Casimir inequalities for the spin-½ Heisenberg trimerized chain

Each cell n ∈ ℤ has spins aₙ, bₙ and cₙ of length ½ (ħ = 1), and

H = Σₙ [4 (aₙ·bₙ + bₙ·cₙ) + cₙ·aₙ₊₁].

Bound the ground-state energy per cell, e, in exact rationals by adding angular momenta.

Bounds and percentage ranges are rounded outwards (lower ends down, upper ends up), but a fraction's decimal after ≈ is rounded to the nearest. The gap and percentages come from the printed bounds.

Averaged over n, let x = ⟨aₙ·bₙ + bₙ·cₙ⟩/2 and y = ⟨cₙ·aₙ₊₁⟩, so that e = 8x + y. A block here is two groups of spins, with one coupling inside each and one between them. The pairs in a group of total length A add up to [A(A + 1) − Σs(s + 1)]/2, and groups of lengths A ≥ B have a scalar product in [−B(A + 1), AB]. A block's lowest level, averaged over its images under the lattice's symmetries, is a linear inequality on the means, and a linear program combines these.

Single bonds give x ≥ −3/4 and y ≥ −3/4, so e ≥ −6 − 3/4 = −27/4 = −6.75.

Blocks of three spins:
- b₁·(a₁ + c₁) ≥ −½×(1 + 1), so x ≥ −1/2 (the last optimum had −3/4).
- c₁·(b₁ + a₂) ≥ −½×(1 + 1), so x + y ≥ −1 (was −3/2).
Then e = 7x + (x + y) ≥ −7/2 − 1 = −9/2 = −4.5. An optimal point is x = −1/2, y = −1/2. Such blocks of four, five or six gain nothing in x and y alone.

All two-group blocks of up to six among seven consecutive spins (ordered a₁, b₁, c₁, a₂, …), with 12 unknowns, stay at −9/2.

From above, take products of blocks in which two groups at full length are coupled to their least total spin. The projection theorem gives the moments, and a bond between blocks has their product. Periods of 1, 2 and 3 cells were searched.
- Single spins, repeated every two cells: point a₁, c₁, b₂ up and b₁, a₂, c₂ down. Then x = −1/4 and y = −1/4, so e ≤ −9/4 = −2.25.
- Pairs, repeated every two cells: couple a₁ with b₁ to a singlet, so that ⟨a₁·b₁⟩ = −3/4; likewise c₁ with a₂; likewise b₂ with c₂. Then x = (−2×3/4 + 2×0)/4 = −3/8 and y = (−3/4 + 0)/2 = −3/8, so e ≤ −27/8 = −3.375.
- Up to five spins, repeated every two cells: couple a₁ + c₁ (spin 1) with b₁ to total spin ½, pointing up, so that, for example, ⟨a₁·b₁⟩ = −1/2, ⟨aᶻ₁⟩ = 1/3 and ⟨bᶻ₁⟩ = −1/6; likewise a₂ + c₂ with b₂, pointing down. Then x = −1/2 and y = −1/9, so e ≤ −37/9 ≈ −4.1111.

Numerically, weighted clusters of 13 spins certify e ≥ −4.253 (0.5 s for the best cluster tried), and a matrix-product state of bond dimension 32 certifies e ≤ −4.234 (2 s). The gap between the rational bounds −9/2 and −37/9 is 0.389, about 9.2% of |e| ≈ 4.234. By the numerical bounds, the rational lower bound's own error is 63 to 69% of that gap.

The matrix-product state has x = −0.4956 and y = −0.2696 (uncertified). Its excess over −9/2 is the sum of each inequality's slack times its multiplier:

inequality | slack | multiplier | product
x ≥ −1/2 | 0.0044 | 7 | 0.0308
x + y ≥ −1 | 0.2348 | 1 | 0.2348

These products, from the rounded means, add up to 0.2656.

With coupling J on the y bonds, e = 8x + Jy. The inequalities above give:

J | optimal x, y | e ≥
0 to 8 | −1/2, −1/2 | −4 − (1/2)J
8 to 16 | −1/4, −3/4 | −2 − (3/4)J